The fourth gap of the optical superlattice 4 cos 2x + 4 cos 4x + 5 cos 10x

An atom on the infinite line has H = −d²/dx² + V with V = 4 cos 2x + 4 cos 4x + 5 cos 10x, of period π, in recoil units. Bound the gap between bands 4 and 5.

Bounds are rounded outwards (lower ones down, upper ones up). Percentages, and bounds on the gap for this V, come from the printed numbers.

V is even, so by Floquet theory gap n lies between the levels aₙ and bₙ that grow out of cos nx and sin nx. Here they are a₄ and b₄, of period π. Subdividing the period proves V ≥ v = −9.48, against −13 from the amplitudes alone.

a₄ is the third level among 1, cos 2x, cos 4x, …, where
V × 1 = 4 cos 2x + 4 cos 4x + 5 cos 10x
V cos 2x = 2 + 2 cos 2x + 2 cos 4x + 2 cos 6x + 2.5 cos 8x + 2.5 cos 12x
V cos 4x = 2 + 2 cos 2x + 4.5 cos 6x + 2 cos 8x + 2.5 cos 14x
V cos 6x = 2 cos 2x + 4.5 cos 4x + 2 cos 8x + 2 cos 10x + 2.5 cos 16x
V cos 8x = 2.5 cos 2x + 2 cos 4x + 2 cos 6x + 2 cos 10x + 2 cos 12x + 2.5 cos 18x
Twice the mean of f(H − E)g, for f and g up to cos 8x, is the matrix

  [−2E, 4, 4, 0, 0]
  [4, 6 − E, 2, 2, 2.5]
  [4, 2, 16 − E, 4.5, 2]
  [0, 2, 4.5, 36 − E, 2]
  [0, 2.5, 2, 2, 64 − E]

At E = 15.857 its pivots in Gaussian elimination (exact in sign) are −31.7, −9.35, 1.32, 1.33 and −0.598. As three are negative, min–max gives a₄ < 15.857. On the omitted waves H − E ≥ q² + v − E, where q ≥ 10 is the wave number. So the Schur complement is at least the matrix minus Σ uuᵀ/(q² + v − E), with u each wave's column of couplings. For the lower bound take E = 15.82:

omitted | u | denominator
cos 10x | (5, 0, 0, 2, 2) | 100 − 9.48 − 15.82 = 74.7
cos 12x | (0, 2.5, 0, 0, 2) | 144 − 9.48 − 15.82 = 118.7
cos 14x | (0, 0, 2.5, 0, 0) | 196 − 9.48 − 15.82 = 170.7
cos 16x | (0, 0, 0, 2.5, 0) | 256 − 9.48 − 15.82 = 230.7
cos 18x | (0, 0, 0, 0, 2.5) | 324 − 9.48 − 15.82 = 298.7

The entries that change are
(1, 1): −31.64 − 25/74.7 ≈ −31.974672
(1, 4): 0 − 10/74.7 ≈ −0.133869
(1, 5): 0 − 10/74.7 ≈ −0.133869
(2, 2): −9.82 − 6.25/118.7 ≈ −9.872654
(2, 5): 2.5 − 5/118.7 ≈ 2.457877
(3, 3): 0.18 − 6.25/170.7 ≈ 0.143386
(4, 4): 20.18 − 4/74.7 − 6.25/230.7 ≈ 20.099361
(4, 5): 2 − 4/74.7 ≈ 1.946452
(5, 5): 48.18 − 4/74.7 − 4/118.7 − 6.25/298.7 ≈ 48.071830

The pivots become −32.0, −9.37, 1.31, 1.35 and 0.631. As only two are negative, a₄ ≥ 15.82.

b₄ is the second level among sin 2x, sin 4x, sin 6x, …, where
V sin 2x = −2 sin 2x + 2 sin 4x + 2 sin 6x − 2.5 sin 8x + 2.5 sin 12x
V sin 4x = 2 sin 2x − 0.5 sin 6x + 2 sin 8x + 2.5 sin 14x
V sin 6x = 2 sin 2x − 0.5 sin 4x + 2 sin 8x + 2 sin 10x + 2.5 sin 16x
V sin 8x = −2.5 sin 2x + 2 sin 4x + 2 sin 6x + 2 sin 10x + 2 sin 12x + 2.5 sin 18x
V sin 10x = 2 sin 6x + 2 sin 8x + 2 sin 12x + 2 sin 14x + 2.5 sin 20x
Up to sin 10x the matrix is

  [2 − E, 2, 2, −2.5, 0]
  [2, 16 − E, −0.5, 2, 0]
  [2, −0.5, 36 − E, 2, 2]
  [−2.5, 2, 2, 64 − E, 2]
  [0, 0, 2, 2, 100 − E]

At E = 16.222 its pivots are −14.2, 0.0593, 19.3, −0.748 and 85.5. As two are negative, b₄ < 16.222. For the lower bound take E = 16.184:

omitted | u | denominator
sin 12x | (2.5, 0, 0, 2, 2) | 144 − 9.48 − 16.184 = 118.336
sin 14x | (0, 2.5, 0, 0, 2) | 196 − 9.48 − 16.184 = 170.336
sin 16x | (0, 0, 2.5, 0, 0) | 256 − 9.48 − 16.184 = 230.336
sin 18x | (0, 0, 0, 2.5, 0) | 324 − 9.48 − 16.184 = 298.336
sin 20x | (0, 0, 0, 0, 2.5) | 400 − 9.48 − 16.184 = 374.336

The entries that change are
(1, 1): −14.184 − 6.25/118.336 ≈ −14.236816
(1, 4): −2.5 − 5/118.336 ≈ −2.542253
(1, 5): 0 − 5/118.336 ≈ −0.042253
(2, 2): −0.184 − 6.25/170.336 ≈ −0.220692
(2, 5): 0 − 5/170.336 ≈ −0.029354
(3, 3): 19.816 − 6.25/230.336 ≈ 19.788866
(4, 4): 47.816 − 4/118.336 − 6.25/298.336 ≈ 47.761248
(4, 5): 2 − 4/118.336 ≈ 1.966198
(5, 5): 83.816 − 4/118.336 − 4/170.336 − 6.25/374.336 ≈ 83.742019

The pivots become −14.2, 0.0603, 19.3, 0.426 and 72.2. As only one is negative, b₄ ≥ 16.184.

So 0.327 ≤ b₄ − a₄ ≤ 0.402. With other numbers of waves in each sector:

waves | a₄ | b₄ | uncertainty/gap | time
3 | [14.9, 17.1] | [16.17, 16.28] | 635% | 3 ms
4 | [15.80, 15.94] | [16.184, 16.222] | 49% | 2 ms
5 | [15.820, 15.857] | [16.184, 16.222] | 21% | 2 ms
6 | [15.821, 15.856] | [16.184, 16.221] | 20% | 2 ms
7 | [15.821, 15.855] | [16.186489, 16.186535] | 9.4% | 2 ms
8 | [15.8229, 15.8245] | [16.186489, 16.186535] | 0.45% | 3 ms
9 | [15.822979, 15.823030] | [16.1864909, 16.1864932] | 0.015% | 3 ms
10 | [15.8229811, 15.8229833] | [16.1864909, 16.1864932] | 0.0012% | 4 ms
11 | [15.8229811, 15.8229833] | [16.1864909, 16.1864931] | 0.0012% | 3 ms
12 | [15.8229811, 15.8229832] | [16.18649097, 16.18649098] | 0.00058% | 2 ms

The gap therefore lies in [0.36350777, 0.36350988].

Perturbatively, a₄ − b₄ is about twice the amplitude for scattering from wave number −4 to 4. Keeping only forward steps:
−4 → −2 → 0 → 2 → 4: 2×2×2×2/(12×16×12) ≈ 0.00694
−4 → −2 → 0 → 4: 2×2×2/(12×16) ≈ 0.0417
−4 → −2 → 2 → 4: 2×2×2/(12×12) ≈ 0.0556
−4 → 0 → 2 → 4: 2×2×2/(16×12) ≈ 0.0417
−4 → 0 → 4: 2×2/16 ≈ 0.250
Twice their sum is about 0.792, with the wrong sign.

Changing one amplitude:

amplitude of cos 10x | a₄ − b₄
−5 | [1.85, 1.86]
0 | [0.738, 0.739]
2.5 | [0.174, 0.175]
5 | [−0.364, −0.363]
10 | [−1.31, −1.30]
15 | [−2.02, −2.01]

The change of sign proves that gap 4 closes for some amplitude between 2.5 and 5.